Closed-walk bounds for the Γ-matrix Kitaev model on a five-coordinated tetragonal net, K = (3, 3, 2)

Spins 3/2, each with five anticommuting Hermitian matrices Γ that square to 1, sit on an infinite five-coordinated tetragonal net. Its 3D cell has eight sites (A1 to A8), and A6(0,−1,0) is A6 shifted by (0,−1,0) cells. Each cell's 20 bonds form three symmetry classes:
class 1, K₁ = 3: A1–A4, A2–A3, A5–A6(0,−1,0), A7–A8(0,0,1) (making dimers)
class 2, K₂ = 3: A1–A8, A1–A8(0,1,0), A2–A6, A2–A6(0,0,−1), A3–A5, A3–A5(1,1,−1), A4–A7, A4–A7(−1,0,0) (making chains)
class 3, K₃ = 2: A1–A2, A1–A3(0,1,0), A2–A4(0,0,−1), A3–A4(1,0,−1), A5–A7(−1,−1,0), A5–A8, A6–A7, A6–A8 (making chains)
A site uses a different Γ for each of its bonds in H = Σ K ΓᵢΓⱼ. Bound the ground-state energy per site, e, without assuming a flux sector.

Bounds are rounded outwards (lower ones down, upper ones up). Gaps come from the printed bounds.

Kitaev's mapping turns H into free Majorana fermions with conserved bond signs uᵢⱼ = −uⱼᵢ = ±1. For the best signs, e = −⟨|ε|⟩/2, averaged over the eigenvalues ε of Mᵢⱼ = iKuᵢⱼ. Row sums show |ε| ≤ 13. The moments μₙ = ⟨εⁿ⟩ count closed walks, and odd loops cancel against their reverses. Let w₁, w₂, w₃ be the mean product of iu around these loops, from −1 (π flux) to 1:
w₁: A1–A2–A6–A8, four squares a cell
w₂: A1–A4–A7–A6–A5(0,1,0)–A3(0,1,0), eight hexagons a cell
w₃: A1–A4–A7–A6–A5(0,1,0)–A8(0,1,0), eight hexagons a cell
With ΣK² = 35 at A1,
  μ₂ = 35
  μ₄ = 2175 + 144w₁
  μ₆ = 161255 + 24624w₁ + 3888w₂ + 3888w₃
  μ₈ = 13079359 + 3231072w₁ + 860544w₂ + 860544w₃ + 705024v
where −1 ≤ v ≤ 1 averages the 184 further loops a cell that 8 steps can trace.

Cauchy–Schwarz gives e ≥ −√μ₂/2 ≥ −2.9581. An even polynomial that touches t = |ε| from above at 4 and 9 uses more:
  265680 + 26365t² − 230t⁴ + t⁶ − 158184t = (t − 4)²(t − 9)²(205 + 26t + t²) ≥ 0.
Averaging gives 158184⟨|ε|⟩ ≤ 849460 − 8496w₁ + 3888w₂ + 3888w₃, which is at most 865732, at w₁ = −1, w₂ = 1 and w₃ = 1. So e ≥ −216433/79092 > −2.7365.

For a trial sector, take u = 1 along each bond as listed, but −1 on A2–A3, A3–A5(1,1,−1) and A4–A7, repeated in every cell. Then w₁ = −1, w₂ = 1 and w₃ = −1, and this sector has μ₄ = 2031 and μ₆ = 136631. Hölder's inequality gives e ≤ −√(μ₂³/μ₄)/2 ≤ −2.2972, and polynomials under |ε| of degree 8 and 32 give −2.5003 and −2.6295. An uncertified band sum is −2.6367.

Any even polynomial above |ε| on [0, 13] bounds e from below once every loop is given its worst flux. A linear program picks one of each degree, and Sturm's theorem checks it. The last two columns describe the uncertified optimum, and like the gap they use the loop relations.
degree | loop types | e ≥ | with loop relations | relative gap to −2.6295 | touches at t | w₁, w₂, w₃
2 | 0 | −2.9581 | −2.9581 | 12% | 5.9 | –
4 | 1 | −2.8555 | −2.8555 | 8.6% | 5.4, 13.0 | −1
6 | 3 | −2.7353 | −2.7014 | 2.7% | 3.5, 8.5 | −0.80, 1, −0.80
8 | 22 | −2.7340 | −2.6893 | 2.3% | 3.3, 8.3, 13.0 | −0.74, 1, −0.74
10 | 74 | −2.7338 | −2.6687 | 1.5% | 3.0, 7.2, 9.5 | −0.33, 0.33, 0.33
Loops of types 1 and 2 merge into one of type 3, whose sign is their product. That relation requires −w₁ + w₂ + w₃ ≤ 1. Without the relations, the optimum at degree 6 has w₁ = −1, w₂ = 1 and w₃ = 1, which makes the left side 3.

The best lower bound is the table's entry for degree 10 with loop relations, from a separate polynomial that isn't printed. So −2.6687 ≤ e ≤ −2.6295. The 0.0392 between the bounds is too wide for this energy argument to fix the sign of w₁, w₂ or w₃.